A rational local energy for a Hulthén potential with exponential terms

(a) A particle in three dimensions has H = −∇² + V with V = −16/(e^r − 1) + 4e^(−r) (ħ²/2m = 1). E₀ is its lowest energy. Bound E₀ by Barta's inequality, with a polynomial factor in the positive function, and by a trial state.
(b) As in (a), with V = −16/(e^r − 1) + 10e^(−r).

Bounds are rounded outwards (lower ones down, upper ones up). Gaps and percentages come from the rounded numbers as printed.

(a) The ground state has no node, so work among s states. On u = rψ, with u(0) = 0, H acts as −u″ + Vu. Put z = 1 − e^(−r) ∈ (0, 1), so that z′ = 1 − z and V = −16/z + 20 − 4z.

If u > 0 and U = Hu/u, the energy of any gu is ∫u²(g′² + Ug²), so E₀ ≥ inf U.

Take u = φ = z e^(−15r/2). Then
  u′/φ = 1/z − 17/2
  u″/φ = 289/4 − 16/z
  U = −209/4 − 4z
  U + 225/4 = 4 − 4z = 4(1 − z) ≥ 0
so E₀ ≥ −225/4 = −56.25.

Take u = (1 − 3z/10)φ with φ = z e^(−36r/5). Then
  u′/φ = 1/z − 44/5 + 69z/25
  u″/φ = −16/z + 1942/25 − 3174z/125
  U = (−1322/25 + 1924z/125 + 6z²/5)/(1 − 3z/10)
  (10 − 3z)(U + 5293/100) = 1/2 − 487z/100 + 12z² = 12(z − 487/2400)² + 2831/480000 ≥ 0
so E₀ ≥ −5293/100 = −52.93.

Upper bound. The mean energy of any trial state is at least E₀. The state u = z e^(−ar) has ⟨zⁿ⁺¹⟩/⟨zⁿ⟩ = (n + 3)/(2a + n + 3), and kinetic energy a(a + 1). So ⟨H⟩ = a(a + 1) − 16(a + 1) + 20 − 12/(2a + 3), which has a minimum near a = 7.46, and a = 149/20 gives E₀ ≤ 25181/400 − 676/5 + 20 − 120/179 < −52.9178.

So −52.9300 ≤ E₀ ≤ −52.9178, a gap of 0.023% of the binding energy. Numerically (uncertified) E₀ ≈ −52.91842. On the same scale the lower bounds −56.2500 and −52.9300 miss it by 6.3% and 0.022%, and the upper by 0.0012%.

(b) Put z = 1 − e^(−r) ∈ (0, 1), so that z′ = 1 − z and V = −16/z + 26 − 10z.

Take u = φ = z e^(−15r/2). Then
  u′/φ = 1/z − 17/2
  u″/φ = 289/4 − 16/z
  U = −185/4 − 10z
  U + 225/4 = 10 − 10z = 10(1 − z) ≥ 0
so E₀ ≥ −225/4 = −56.25.

Take u = (1 − z/2)φ with φ = z e^(−7r). Then
  u′/φ = 1/z − 9 + 9z/2
  u″/φ = −16/z + 81 − 81z/2
  U = (−47 + 35z/2 + 5z²)/(1 − z/2)
  (2 − z)(U + 199/4) = 11/2 − 59z/4 + 10z² = 10(z − 59/80)² + 39/640 ≥ 0
so E₀ ≥ −199/4 = −49.75.

Upper bound, from the last function. Averaging over the normalized φ², ⟨zⁿ⁺¹⟩/⟨zⁿ⟩ = (n + 3)/(n + 17), so ⟨1/z²⟩ = 120, ⟨1/z⟩ = 8, ⟨z⟩ = 3/17, ⟨z²⟩ = 2/51 and ⟨z³⟩ = 10/969. Then
  norm = ⟨1 − z + z²/4⟩ = 1 − 3/17 + 1/102 = 5/6
  kinetic = ⟨1/z² − 18/z + 90 − 81z + 81z²/4⟩ = 120 − 144 + 90 − 243/17 + 27/34 = 105/2
  potential = ⟨−16/z + 42 − 40z + 33z²/2 − 5z³/2⟩ = −128 + 42 − 120/17 + 11/17 − 25/969 = −89572/969
and E₀ ≤ (105/2 − 89572/969)/(5/6) = −77399/1615 < −47.925.

So −49.750 ≤ E₀ ≤ −47.925, a gap of 3.8% of the binding energy. Numerically (uncertified) E₀ ≈ −47.9278. On the same scale the lower bounds −56.250 and −49.750 miss it by 17% and 3.8%, and the upper by 0.0058%.